Barta bounds for the 4fπ level of FB¹³⁺ at R = 0.8

An electron in ℝ³ has H = −½Δ − 9/r_A − 5/r_B in atomic units, with A and B fixed 0.8 apart. With ξ = (r_A+r_B)/0.8 and η = (r_B−r_A)/0.8, 4fπ is ρe^(iφ)f(ξ)g(η), in cylindrical ρ and φ, where f has no node and g has 2 nodes. We enclose its energy E without any integral.

Bounds are rounded outwards (lower ones down, upper ones up). Gaps come from the printed bounds.

For E = −(25/8)p², 2r_Ar_B(H−E) acts on fg as the sum of
X = −(ξ²−1)∂² − 4ξ∂ + p²(ξ²−1) − 11.2ξ and Y = −(1−η²)∂² + 4η∂ + p²(1−η²) − 3.2η.
X's lowest eigenvalue α and Y's third β grow with p and cancel at 4fπ, so α + β ≥ 0 at some p proves E ≥ −(25/8)p². Barta's inequality, applied between the nodes, keeps them within the ranges of Xf/f and Yg/g for trial functions with the right numbers of nodes. These ratios have poles unless Xf and Yg vanish at the nodes.

From below, take p = 1.449, t = (ξ−1)/(ξ+1) in [0,1), and f = (ξ+1)^(1.865) e^(−1.449ξ)h(t). Then Xf/f has the term (2.898×3.865 − 11.2)ξ ≥ 0.00077, and the rest is −9.1348 − 5.3432t − [t(1−t)²h″ + (2 − 4.066t − 3.73t²)h′]/h. Put h = exp(∫v dt) with v = 0.749. That makes the rest
−10.6328 − 2.8588t + 3.9158t² − 0.5610t³,
whose turning and end values are −10.6328 at t = 0, −11.1857 at 0.40 and −10.1368 at 1. Adding the ξ term's 0.00077, α ≥ −11.185.
Put g = (η+0.346)(η−0.558)exp(∫v dη) with v = ℓ + (η+0.346)(η−0.558)(−0.018 − 0.003η), where ℓ ≈ 0.3945 + 0.2150η has the least degree that makes Yg vanish at −0.346 and 0.558. Then Yg/g = 2.0996 − 3.2η − 2.0996η² − (1−η²)(0.3777 + 0.1398η + 0.0253η² − 0.0100η³ − 0.0010η⁴ + 0.0001η⁵ + (9×10⁻⁶)η⁶) + 4η(0.3979 + 0.2193η − 0.0174η² − 0.003η³) − (−9.4851 − 1.7397η − 0.8794η² + 0.0707η³ + 0.012η⁴), the last bracket coming from differentiating the factor (η+0.346)(η−0.558). That is
11.2070 − 0.0084η + 0.0096η² + 0.0097η³ + 0.0023η⁴ − 0.0101η⁵ − 0.0010η⁶ + 0.0001η⁷ + (9×10⁻⁶)η⁸,
whose turning and end values are 11.2267 at η = −1, 11.2056 at 0.31, 11.2094 at 0.93 and 11.2092 at 1. So β ≥ 11.205, α + β ≥ 0.02, and E ≥ −(25/8)(1.449)² ≥ −6.562. Here and below, coefficients are shown rounded, but each step and value uses the exact ones.

From above, take p = 1.38, and f = (ξ+1)^(2.05) e^(−1.38ξ)h(t). Then Xf/f has the term (2.76×4.05 − 11.2)ξ ≤ −0.022, and the rest is −9.758 − 6.253t − [t(1−t)²h″ + (2 − 3.42t − 4.1t²)h′]/h. Put h = exp(∫v dt) with v = 0.8. That makes the rest
−11.358 − 4.157t + 4.56t² − 0.64t³,
whose turning and end values are −11.358 at t = 0, −12.377 at 0.51 and −11.595 at 1. Adding the ξ term's −0.022, α ≤ −11.38.
Put g = (η+0.34)(η−0.56)exp(∫v dη) with v ≈ 0.410 + 0.198η, which makes Yg vanish at −0.34 and 0.56. Then Yg/g = 1.904 − 3.2η − 1.904η² − (1−η²)(0.366 + 0.162η + 0.039η²) + 4η(0.410 + 0.198η) − (−9.558 − 1.726η − 0.793η²)
= 11.096 + 0.002η + 0.008η² + 0.162η³ + 0.039η⁴,
which runs from 10.979 at η = −1 to 11.307 at 1. So β ≤ 11.31, α + β ≤ −0.07, and E ≤ −(25/8)(1.38)² ≤ −5.95.

At p = 1.449, α's floor −11.185 becomes −14.48 without the coefficient 0.749. At p = 1.449, β's floor 11.205 becomes 10.04 with the node −0.346 at −0.396, 9.18 with the node −0.346 at −0.296, 8.21 with the node 0.558 at 0.508, 9.47 with the node 0.558 at 0.608, 11.15 without the coefficient −0.018 and 11.203 without the coefficient −0.003. Without (ξ+1)^(1.865), Xf/f would fall like −5.404ξ and give no bound.

Tuning p, the nodes and the polynomials in the two exponents, of the listed degrees in t and η, gives these bounds on E. It starts from a fit to the finite-difference results below. The slack is how far the floors lie under α and β at the true p.
degrees | lower | upper | gap/(−E) | slack under α, β | time
0, 2 | −8.08 | −5.01 | 47% | 3, 0.04 | 50 ms
0, 3 | −8.06 | −5.02 | 47% | 3, 0.003 | 60 ms
1, 4 | −6.55 | −6.14 | 6.3% | 0.06, 0.0005 | 80 ms
1, 5 | −6.55 | −6.14 | 6.3% | 0.06, 2×10⁻⁵ | 80 ms
2, 6 | −6.526 | −6.506 | 0.31% | 0.02, 4×10⁻⁶ | 90 ms
3, 8 | −6.5163 | −6.5131 | 0.049% | 0.0009, <10⁻⁶ | 0.1 s
4, 10 | −6.51593 | −6.51567 | 0.0040% | 0.0003, <10⁻⁶ | 0.1 s

Finite differences, uncertified, give E ≈ −6.51578 and α = −β ≈ −11.20, with g vanishing at η ≈ −0.346 and 0.558.